Extinction rate of an epidemic with temporary immunity

Each site of an infinite chain is empty (0) or holds a particle (infected, I, or recovered and immune, R). Strings of adjacent sites change as follows:
I → R at rate 1
R → 0 at rate 0.75
I0 → II and 0I → II at rate 0.25 each
IR → II and RI → II at rate 1 each
Bound the gap α above the empty state: the supremum of the rates at which the mean particle number decays exponentially from every finite start.

Bounds are rounded outwards (lower ones down, upper ones up). The percentage width comes from the printed bounds.

Let [w] count the occurrences of a pattern w, with * for any site, and let a prime denote the expected rate of change. Empty sites can be eliminated, as in [I0] = [I] − [II] − [IR]. Then
[I]′ = −0.5[I] − 0.5[II] + 0.75[IR] + 0.75[RI]
[R]′ = [I] − 0.75[R] − [IR] − [RI]
[II]′ = 0.5[I] − 2.5[II] + 0.75[IR] + 0.75[RI] + 0.5[I*I] − 0.5[III] + 1.5[IRI]
[IR]′ = [II] − 2.75[IR] + 0.25[I*R] − 0.25[IIR] − [IRI] + 0.75[IRR]
[RI]′ = [II] − 2.75[RI] − [IRI] + 0.25[R*I] − 0.25[RII] + 0.75[RRI]
[RR]′ = [IR] + [RI] − 1.5[RR] − [IRR] − [RRI]

Lower bounds. These equations need not close. It is enough to find a combination F, at least a multiple of the particle number, with F′ ≤ −γF in every finite configuration; then α ≥ γ.
- F = 50[I] + 27[R] has F′ = 2[I] − 20.25[R] − 25[II] + 10.5[IR] + 10.5[RI]. On the configurations I, R, II, IR, RI, RR, −F′/F is −0.04, 0.75, 0.21, 0.10, 0.10, 0.75. In general −F′ + 0.04F = 0.33[R] + 10.5[0R] + 25[II] + 10.5[R0] + 21[RR] ≥ 0, which does not show decay.
- F = 50[I] + [R] + [II] + 18[IR] + 18[RI] + 11[RR] has F′ = −23.5[I] − 0.75[R] + 8.5[II] − 1.25[IR] − 1.25[RI] − 16.5[RR] + 0.5[I*I] + 4.5[I*R] − 0.5[III] − 4.5[IIR] − 34.5[IRI] + 2.5[IRR] + 4.5[R*I] − 4.5[RII] + 2.5[RRI]. On the configurations I, R, II, IR, RI, RR, −F′/F is 0.47, 0.75, 0.38, 0.37, 0.37, 1.38. In general −F′ − 0.29F = 0.46[R] + 0.21[II] + 0.37[IR] + 4.5[00I] + 0.53[0RI] + 6.84[0RR] + 4.5[I00] + 8.5[I0I] + 0.16[IR0] + 34.69[IRI] + 6.47[RR0] + 13.31[RRR] ≥ 0, so α ≥ 0.29.

Upper bounds. Ending the process once its particles span more than 2 sites only speeds the decay. The shapes I, R, II, IR, RI, RR then have the generator G = [[−1.5,1,0.5,0,0,0], [0,−0.75,0,0,0,0], [0,0,−2.5,1,1,0], [0.75,0,1,−3,0,1], [0.75,0,1,0,−3,1], [0,1.5,0,0,0,−1.5]]. The vector f = (14, 3, 16, 14, 14, 5) has −Gf = (10, 2.25, 12, 10.5, 10.5, 3) ≤ 0.750f, so α ≤ 0.750. Widths 1, 2, 3, 5, 7 with f optimized give 0.750, 0.750, 0.658, 0.482, 0.445 (the last in 2 s).

An F with F′ ≥ −γF likewise gives α ≤ γ. Linear programs over the patterns up to each length, verified in integers, give:
length | α ≥ | α ≤ | seconds
1 | fails (≈ −0.038) | 0.750 | 0.2
2 | 0.301 | 0.523 | 0.2
3 | 0.397 | 0.448 | 0.2
4 | 0.421 | 0.4365 | 0.7
5 | 0.4278 | 0.4354 | 6

So 0.4278 ≤ α ≤ 0.4354, a width of 1.7% of the upper bound. Of the lengths tried, 2 is the first to prove exponential extinction.